Random pinning in a harmonic plane of coupled ladders: the zero-point energy

Atoms of mass 1 on the infinite plane of coupled ladders (a square lattice whose horizontal bonds are, column by column, rungs and links) have one displacement x each. A site has 2 leg bonds, 1 rung bond and 1 link bond. A bond costs ½K(x_i − x_j)², with K = 2 (leg), 6 (rung) and 1 (link), and each site has a tether 4x². Independently, with probability 1/5, each tether has its stiffness multiplied by 4.
Bound the quantum ground-state energy per atom, e, with ħ = 1.

Bounds and ranges, including those in percent, are rounded outwards (lower ends down, upper ends up). Gaps and other percentages come from the printed bounds.

Let ξ = 1 or 4 be the factor on a tether's stiffness, so that ξ_k = ⟨ξᵏ⟩ = 1.6, 4, 13.6, 52. With D the force-constant matrix in mass-weighted coordinates, e = ½ tr √D per atom. This is 2.142998 to 2.142999 if every ξ = 1, and 3.268617 to 3.268618 if every ξ = 4. It is jointly concave in the ξ's and, as a trace norm, jointly convex in their square roots. By Jensen's inequality, the uniform crystal with ξ = 1.6 gives e ≤ 2.4140, and that with ξ = 1.44 = ⟨√ξ⟩² gives e ≥ 2.3451. Raising one ξ lowers D^(−1/2), and with it the slope of e in any other, so e is also concave in the probability. Two pure domains thus give e ≥ 4/5 × 2.142998 + 1/5 × 3.268617 ≥ 2.3681.

At most μ₀ = 1 mode per atom can have ω > 0. The moments μ_k = tr Dᵏ per atom are sums over closed walks on the atoms. Staying has the weight (11 + 8ξ)/m, and stepping along a bond −K/m. Using one tether j times brings a factor ξ_j:
μ₁ = 11 + 8ξ₁ = 23.8
μ₂ = 166 + 176ξ₁ + 64ξ₂ = 703.6
μ₃ = 2816 + 3984ξ₁ + 2112ξ₂ + 512ξ₃ = 24601.6
μ₄ = 50624 + 90112ξ₁ + 57984ξ₂ + 5760ξ₁² + 22528ξ₃ + 4096ξ₄ = 960857.6

Now 2e sums ω over the modes, and μ_k sums ω²ᵏ. By Hölder's inequality, e ≤ ½√(μ₀μ₁) ≤ 2.4393 and e ≥ ½√(μ₁³/μ₂) ≥ 2.1886. Polynomials that are nonnegative for ω ≥ 0 and have no odd power beyond ω, summed over the modes, do better:
(ω − 4)²(ω − 6)²(ω² + 20ω + 124) = ω⁶ − 128ω⁴ + 9328ω² − 48000ω + 71424 ≥ 0, so 96000e ≤ 71424μ₀ + 9328μ₁ − 128μ₂ + μ₃, or e ≤ 2.3747.
ω(ω − 4)²(ω − 7)²(149ω³ + 3278ω² + 25589ω + 74536) = 149ω⁸ − 20154ω⁶ + 987029ω⁴ − 25852400ω² + 58436224ω ≥ 0, so 116872448e ≥ 25852400μ₁ − 987029μ₂ + 20154μ₃ − 149μ₄, or e ≥ 2.3398.

Such polynomials with n double roots need the moments up to μ_2n, and the best roots are Gauss nodes. The moments are exact, from an expansion in the fluctuations of ξ with the listed number of terms.
n | μ_2n/μ_(2n−1) | terms | e ≥ | e ≤ | gap/upper bound | seconds from n − 1 to n
2 | 39.1 | 22 | 2.3497 | 2.3737 | 1.0% | 0.002
3 | 43.4 | 70 | 2.36715 | 2.36999 | 0.12% | 0.002
4 | 45.1 | 210 | 2.36924 | 2.36977 | 0.022% | 0.003
5 | 45.8 | 610 | 2.369661 | 2.369726 | 0.0027% | 0.004
6 | 46.2 | 1732 | 2.369710 | 2.369722 | 0.00051% | 0.008
7 | 46.5 | 4838 | 2.369719 | 2.369722 | 0.00013% | 0.02
In all, 2.369719 ≤ e ≤ 2.369722.

The random mixture lies 0.067% to 0.068% above two pure domains. At other probabilities, with n = 12:
probability | μ₁ | μ₂ | e ≥ | e ≤ | excess over domains
0.1 | 21.4 | 554.8 | 2.256465 | 2.256466 | 0.040% to 0.041%
0.25 | 25 | 778 | 2.426271 | 2.426272 | 0.077% to 0.078%
0.5 | 31 | 1150 | 2.708261 | 2.708262 | 0.090% to 0.091%
0.75 | 37 | 1522 | 2.989027 | 2.989028 | 0.060% to 0.061%
0.9 | 40.6 | 1745.2 | 3.156919 | 3.156920 | 0.027% to 0.028%